The three lowest ³P° levels of He, with all forces screened at κ = 0.02

Two electrons move in continuous space around a fixed nucleus of charge 2. In atomic units,
H = p₁²/2 + p₂²/2 − 2exp(−0.02r₁)/r₁ − 2exp(−0.02r₂)/r₂ + exp(−0.02r₁₂)/r₁₂.
The ³P° sector has L = 1, odd parity and antisymmetry in the positions of 1 and 2. Its continuum starts at E∞, the screened 1s energy of He⁺. Enclose its lowest levels E₁ ≤ E₂ ≤ E₃, relative to the binding energies Bₖ = E∞ − Eₖ, taking the bound on E₄ from a homotopy.

Bounds and the final ranges are rounded outwards (lower ends down, upper ends up), but Ritz values along the path to the nearest. Gaps, shortfalls and margins come from the printed numbers, unless stated otherwise.

The start. Dropping exp(−0.02r₁₂)/r₁₂ leaves H(0), two electrons in −2exp(−0.02r)/r. Counting nodes in interval arithmetic gives −1.960298028 ≤ E∞ ≤ −1.960298026. Every other orbital lies above −0.47, and twice that exceeds E∞, so below E∞ one electron stays in 1s. Screening raises a level by between 0 and 0.04:
orbital | Coulomb | screened ≥ | Coulomb + 0.04
2p | −0.5000000 | −0.4609814 | −0.4600000
3p | −0.2222222 | −0.1846128 | −0.1822222
4p | −0.1250000 | −0.0892540 | −0.0850000
5p | −0.0800000 | −0.0464889 | −0.0400000
6p | −0.0555556 | −0.0245667 | −0.0155556
7p | −0.0408163 | −0.0125625 | −0.0008163
8p | −0.0312500 | −0.0058715 | 0.0087500
9p | −0.0246914 | −0.0022674 | 0.0153086
Adding E∞, the lowest ³P° levels of H(0) are at least −2.42128 (1s2p), −2.14492 (1s3p), −2.04956 (1s4p), −2.00679 (1s5p), −1.98487 (1s6p), −1.97287 (1s7p), −1.96617 (1s8p) and −1.96257 (1s9p).

The homotopy. H(t) = H(0) + t exp(−0.02r₁₂)/r₁₂ increases with t, so a lower bound on a level holds for all later t. Each step picks a t at which level j is still under the known bound ρ on level j + 1, and bounds level j by Temple's inequality, Eⱼ ≥ ⟨H⟩ − σ²/(ρ − ⟨H⟩), for a function of 156 terms with variance σ². It starts from H(0)'s level 8, and rounds each bound down:
t | known | ⟨H(t)⟩ | σ² | new
0.34 | E₈ ≥ −1.96257 | −1.962739 | 3.10e-8 | E₇ ≥ −1.96293
0.62 | E₇ ≥ −1.96293 | −1.963217 | 9.36e-8 | E₆ ≥ −1.96355
0.86 | E₆ ≥ −1.96355 | −1.963997 | 1.87e-7 | E₅ ≥ −1.96442
1 | E₅ ≥ −1.96442 | −1.966618 | 3.72e-7 | E₄ ≥ −1.96679
So the index falls from 8 to 4, and that level's Ritz value at t = 1 is −1.96662.

The lowest Ritz values along the path, in the homotopy's space of 156 terms:
t | E₁ | E₂ | E₃ | E₄ | E₅
0 | −2.42128 | −2.14491 | −2.04955 | −2.00679 | −1.98486
0.25 | −2.31808 | −2.10036 | −2.02624 | −1.99344 | −1.97693
0.5 | −2.22495 | −2.06123 | −2.00621 | −1.98226 | −1.97052
0.75 | −2.14315 | −2.02783 | −1.98957 | −1.97329 | −1.96565
1 | −2.07433 | −2.00057 | −1.97648 | −1.96662 | −1.96234

Temple and Lehmann. Take the bound on E₄ as ρ = −1.96679. No level lies between E₃ and ρ, so (H − E₃)(H + 1.96679) ≥ 0. Any ψ with ⟨H⟩ < −1.96679 and variance σ² then gives E₃ ≥ ⟨H⟩ − σ²/(−1.96679 − ⟨H⟩). Temple's bound uses the third Rayleigh–Ritz function, and Lehmann's the function that maximizes the right-hand side, among
ψ = [w₂P(Ω) + w₁P(Ω − 2)] exp(−2r₁ − 0.19r₂) + w₂P(Ω − 2) exp(−3r₁ − 3r₂) − (1 ↔ 2),
where wⱼ = xⱼ + iyⱼ, and each P(n) is any polynomial of degree n in r₁, r₂, r₁₂ (absent for n < 0). The table gives the Ritz upper bound, that function's variance, the two lower bounds, and the gap from Lehmann to Ritz.
Ω | terms | Ritz | σ² | Temple | Lehmann | gap/B₃ | seconds
1 | 4 | −0.004 | 1.35 | – | – | – | 0.02
2 | 12 | −1.9736 | 3.07e-4 | −2.019 | −1.9820 | 0.52 | 0.08
3 | 28 | −1.9754 | 7.59e-4 | −2.064 | −1.9776 | 0.14 | 0.2
4 | 55 | −1.97617 | 7.19e-4 | −2.053 | −1.97691 | 0.046 | 0.3
5 | 96 | −1.97641 | 3.29e-4 | −2.011 | −1.97690 | 0.030 | 0.8
6 | 154 | −1.97646 | 1.03e-4 | −1.988 | −1.97682 | 0.022 | 2
Up to Ω = 1 the Ritz value exceeds −1.96679, so no lower bound is given. Interval arithmetic certifies −1.97682 ≤ E₃ ≤ −1.97646, and the upper bound gives the scale B₃ ≈ 0.01616.

A certificate of 10 terms:
ψ = (1 − 0.61r₂ − 0.0056r₁₂ + 0.087r₂² + 0.001r₂r₁₂ − 0.0031r₂³ − 0.000037r₂²r₁₂) w₂ exp(−2r₁ − 0.19r₂) + (−1.7r₂ − 0.82r₁ + 0.83r₁₂) w₂ exp(−3r₁ − 3r₂) − (1 ↔ 2)
has ⟨H⟩ ≈ −1.97079 and σ² ≈ 2.73e-5. Subtracting 2.73e-5/0.004 gives E₃ ≥ −1.9777, which is 0.077 B₃ short of the upper bound. Refitting without each term in turn, with unrounded coefficients, multiplies the shortfall by 1.2, 1.6, 1.0, 2.5, 1.0, 4.4, 1.0, 1.0, 1.0, 1.0.

What mattered for E₃. With the space at Ω = 5 restricted in one way at a time, the unrounded bounds lie this far from the unrounded Ritz value at Ω = 6, in units of B₃:
restriction | terms | Ritz above | Lehmann below
full space | 96 | 0.0033 | 0.026
without exp(−3r₁ − 3r₂) | 76 | 0.012 | 0.028
no r₁₂ in P | 41 | 0.0071 | 0.030
even powers of r₁₂ in P | 60 | 0.0047 | 0.028
P linear in r₁₂ | 68 | 0.0036 | 0.026
P quadratic in r₁₂ | 84 | 0.0034 | 0.026
only the factor w₂ | 76 | 0.0043 | 0.027

Level 2. The lower bound on E₃, rounded down, now serves as ρ = −1.9769, with
ψ = [w₂P(Ω) + w₁P(Ω − 2)] exp(−2r₁ − 0.56r₂) + w₂P(Ω − 2) exp(−3r₁ − 3r₂) − (1 ↔ 2).
Ω | terms | Ritz | σ² | Temple | Lehmann | gap/B₂ | seconds
1 | 4 | −1.958 | 0.0156 | – | – | – | 0.02
2 | 12 | −1.99202 | 0.00601 | −2.39 | −2.070 | 1.9 | 0.1
3 | 28 | −1.99910 | 0.00148 | −2.066 | −2.0086 | 0.24 | 0.1
4 | 55 | −2.00030 | 4.37e-4 | −2.019 | −2.0020 | 0.042 | 0.2
5 | 96 | −2.00052 | 8.49e-5 | −2.0042 | −2.00071 | 0.0047 | 0.6
6 | 154 | −2.000561 | 1.27e-5 | −2.00110 | −2.000581 | 5.0e-4 | 2
Up to Ω = 1 the Ritz value exceeds −1.9769, so no lower bound is given. So −2.000581 ≤ E₂ ≤ −2.000561, and the upper bound gives the scale B₂ ≈ 0.04026.

A certificate of 9 terms:
ψ = (1 − 0.35r₂ + 0.1r₁₂ + 0.089r₂² − 0.011r₁r₂ + 0.012r₁r₁₂ − 0.015r₁₂² − 0.013r₂³ + 0.00082r₂r₁₂²) w₂ exp(−2r₁ − 0.56r₂) − (1 ↔ 2)
has ⟨H⟩ ≈ −2.0000 and σ² ≈ 4.95e-4. Subtracting 4.95e-4/0.0231 gives E₂ ≥ −2.022, which is 0.53 B₂ short of the upper bound. Refitted without each term in turn, the shortfall grows by factors of 2.5, 2.2, 1.8, 2.2, 1.1, 1.1, 1.5, 3.7, 1.2.

Uncertified moments of three trial functions for E₂, where a cusp is the mean logarithmic slope of ψ at contact:
function | Ritz, Ω = 2 | Lehmann, Ω = 2 | Ritz, Ω = 6
⟨r₁⟩ = ⟨r₂⟩ | 4.797 | 4.812 | 6.418
⟨r₁₂⟩ | 8.903 | 8.909 | 12.12
⟨1/r₁₂⟩ | 0.1583 | 0.1233 | 0.1140
cusp in r₁ (Kato's value: −2) | −2.002 | −2.000 | −2.000

Level 1. The lower bound on E₂, rounded down, now serves as ρ = −2.0006, with
ψ = [w₂P(Ω) + w₁P(Ω − 2)] exp(−2r₁ − 0.85r₂) + w₂P(Ω − 2) exp(−3r₁ − 3r₂) − (1 ↔ 2).
Ω | terms | Ritz | σ² | Temple | Lehmann | gap/B₁ | seconds
0 | 1 | −2.034 | 0.02725 | −2.85 | −2.85 | 7.2 | 0.02
1 | 4 | −2.066 | 0.00676 | −2.17 | −2.145 | 0.69 | 0.02
2 | 12 | −2.0735 | 0.00134 | −2.092 | −2.0778 | 0.038 | 0.1
3 | 28 | −2.07424 | 2.93e-4 | −2.0783 | −2.07498 | 0.0065 | 0.2
4 | 55 | −2.07432 | 3.40e-5 | −2.07479 | −2.07443 | 9.6e-4 | 0.5
5 | 96 | −2.07433079 | 3.705e-6 | −2.074382 | −2.074344 | 1.2e-4 | 1
6 | 154 | −2.07433128 | 3.33e-7 | −2.0743358 | −2.0743327 | 1.2e-5 | 3
At Ω = 2, by the unrounded values, Lehmann gives up about 5.5e-4 in ⟨H⟩ to cut σ² from 0.00134 to 3.48e-4. So −2.0743327 ≤ E₁ ≤ −2.07433128, and the upper bound gives the scale B₁ ≈ 0.1140.

A certificate of 8 terms:
ψ = (1 + 0.2r₁₂ + 0.05r₂² − 0.057r₁r₂ + 0.057r₁r₁₂ − 0.032r₁₂² + 0.0094r₂³ + 0.002r₁₂³) w₂ exp(−2r₁ − 0.85r₂) − (1 ↔ 2)
has ⟨H⟩ ≈ −2.07407 and σ² ≈ 1.92e-4. Subtracting 1.92e-4/0.07347 gives E₁ ≥ −2.0767, which is 0.021 B₁ short of the upper bound. Refitted without each term in turn, the shortfall grows by factors of 33, 7.5, 2.5, 4.3, 4.3, 2.8, 2.1, 1.7.

Where the slack in E₁ is. By quadrature, each range of the larger distance holds these shares of the Ritz function's probability and variance:
max(r₁, r₂) | probability at Ω = 5 | σ² at Ω = 2 | σ² at Ω = 5
below 0.2 | < 0.1% | 2.4% | 18.3%
0.2 to 1 | 0.5% | 58.6% | 35.3%
1 to 5 | 62.4% | 30.9% | 33.4%
5 to 10 | 35.1% | 6.4% | 7.8%
above 10 | 2.0% | 1.7% | 5.2%

What the starting level buys:
start at t = 0 | steps in t | E₄ ≥ | margin over E₃'s upper bound, in B₃
E₄ ≥ −2.00679 | none | −2.00679 | too low
E₅ ≥ −1.98487 | 0.425 | −1.98597 | too low
E₆ ≥ −1.97287 | 0.385, 0.72 | −1.97493 | 0.095
E₇ ≥ −1.96617 | 0.36, 0.665, 0.93 | −1.96886 | 0.47
E₈ ≥ −1.96257 | 0.34, 0.62, 0.86, 1 | −1.96679 | 0.60

What follows. One unit of energy is about 27.211 eV, and the approximate values come from the lower ends. The last 2 columns show how far each lower bound falls short of the best upper one, divided by that level's scale.
k | Bₖ | ≈ Bₖ in eV | H(0) | Lehmann
1 | 0.11403325 to 0.11403468 | 3.10 | 3.0 | 1.2e-5
2 | 0.040262 to 0.040283 | 1.10 | 3.6 | 5.0e-4
3 | 0.01616 to 0.01653 | 0.440 | 4.5 | 0.022
The fourth ³P° level is bound by at most 0.0065.